Rydberg blockade on a 13-site patch of the maple-leaf lattice, at detuning Δ = 1

13 atoms sit on a triangular grid of spacing 1 (dots are empty):
   1   .   .   .
 2   3   4   5
   6   .   7   8
 9  10  11  12
  13   .   .   .
A radius of 1.3 blockades 21 pairs: 1–2, 1–3, 2–3, 2–6, 3–4, 3–6, 4–5, 4–7, 5–7, 5–8, 6–9, 6–10, 7–8, 7–11, 7–12, 8–12, 9–10, 9–13, 10–11, 10–13, 11–12. No such pair may be doubly excited. In units of half the Rabi frequency, H = −Σ σˣᵢ − Δk on the allowed configurations, where k counts excited atoms and Δ = 1. Bound the lowest energy E₀.

Bounds, including those on Hψ/ψ, ⟨k⟩ and the cliques' levels, are rounded outwards (lower ones down, upper ones up). Widths come from the printed bounds.

Keeping the blockade only inside the cliques {1,2,3}, {4}, {5,8}, {6}, {7,11,12}, {9,10,13} enlarges the space, which can only lower the energy. Each clique is then a superatom whose drive grows as √size, with lowest level −(1 + √(1 + 4×3))/2 > −2.303, −(1 + √(1 + 4×2))/2 = −2 and −(1 + √(1 + 4×1))/2 > −1.619, so E₀ ≥ −3×2.303 − 2 − 2×1.619 = −12.147.

Off-diagonal elements are ≤ 0, so E₀ ≥ min Hψ/ψ for any ψ > 0 (Barta). The N(k) configurations with k excitations leave at most F(k) atoms free to be excited. Take ψ = 0.95ᵏ. Then Hψ/ψ (last column) is lowest for an excited set that leaves the most free:
k | N | such a set | its free atoms | F | −k/0.95 − k − 0.95F ≥
0 | 1 | {} | {1…13} | 13 | −12.35
1 | 13 | {1} | {4…13} | 10 | −11.56
2 | 57 | {1,4} | {6,8…13} | 7 | −10.76
3 | 98 | {1,6,13} | {4,5,7,8,11,12} | 6 | −11.86
4 | 60 | {1,4,6,13} | {8,11,12} | 3 | −11.07
5 | 12 | {1,4,6,8,11} | {13} | 1 | −11.22
6 | 1 | {1,4,6,8,11,13} | {} | 0 | −12.32
So this ψ gives E₀ ≥ −12.35. From above, ψ = 0.95ᵏ weights the rows by N×0.9025ᵏ ≈ 1, 11.7, 46.4, 72.0, 39.8, 7.18, 0.540. The unrounded weights give ⟨k⟩ ≥ 2.904, so E₀ ≤ −(1 + 2/0.95)⟨k⟩ ≤ −9.01.

Now let ψ be any function of k. Barta gives E₀ ≥ −11.34 if every ratio r(k) = ψ(k+1)/ψ(k) has F(k)r(k) ≤ 11.34 − k − k/r(k−1). Rounding each down:
  r(0) = 11.34/13 → 0.872
  r(1) = (11.34 − 1 − 1/0.872)/10 → 0.919
  r(2) = (11.34 − 2 − 2/0.919)/7 → 1.023
  r(3) = (11.34 − 3 − 3/1.023)/6 → 0.901
  r(4) = (11.34 − 4 − 4/0.901)/3 → 0.966
  r(5) = (11.34 − 5 − 5/0.966)/1 → 1.164
and finally 11.34 − 6 − 6/1.164 ≈ 0.19 ≥ 0. This is a tridiagonal eigenproblem with squared off-diagonals (k+1)F(k) = 13, 20, 21, 24, 15, 6. Rayleigh's upper bound replaces F(k) by its mean (k+1)N(k+1)/N(k), giving 13, 2²×57/13 ≈ 17.5, 3²×98/57 ≈ 15.5, 4²×60/98 ≈ 9.80, 5²×12/60 ≈ 5.00, 6²×1/12 ≈ 3.00.

Or each excited atom brings its own factor:
atoms | neighbours | factor | true occupation ≈
1, 13 | 1: {2,3} | 1.14 | 0.65
2, 9 | 2: {1,3,6} | 0.55 | 0.03
4, 11 | 4: {3,5,7} | 1.29 | 0.64
5, 12 | 5: {4,7,8} | 0.6 | 0.04
8 | 8: {5,7,12} | 1.29 | 0.61
3, 10 | 3: {1,2,4,6} | 0.55 | 0.005
6 | 6: {2,3,9,10} | 1.14 | 0.60
7 | 7: {4,5,8,11,12} | 0.23 | 0.003
Of the 242 configurations, none is worse than the first of these three:
  {3,7,10} excited, none free: −3 − 2/0.55 − 1/0.23 ≥ −10.985
  {3,7,9} excited, none free: −3 − 2/0.55 − 1/0.23 ≥ −10.985
  {2,7,9} excited, none free: −3 − 2/0.55 − 1/0.23 ≥ −10.985
So E₀ ≥ −10.985, against −12.35 with one factor.

Barta's and Rayleigh's bounds, each optimized separately, with parameters counted after symmetry and widths relative to the 3.9239 that driving provably gains below −6:
  ψ(k), from the two tridiagonal eigenvalues (6 parameters): [−11.3307, −9.1460], 56%
  a factor per excited atom (8 parameters): [−10.9472, −9.9021], 27%
  × a function of k (13 parameters): [−10.5887, −9.9084], 17%
  × a factor per free atom (20 parameters): [−10.0046, −9.9224], 2.1%
  × pair factors at distance 2 in the blockade graph (28 parameters): [−9.9680, −9.9231], 1.1%
  eigenvector (all 242 configurations): [−9.9240, −9.9239]

Eigenvectors also give E₀ ≥ −8.9947 at Δ = 0.75 and −10.9621 at 1.25. By concavity in Δ, the ground state's ⟨k⟩ lies between 4(9.9239 − 8.9947) = 3.7168 and 4(10.9621 − 9.9239) = 4.1528.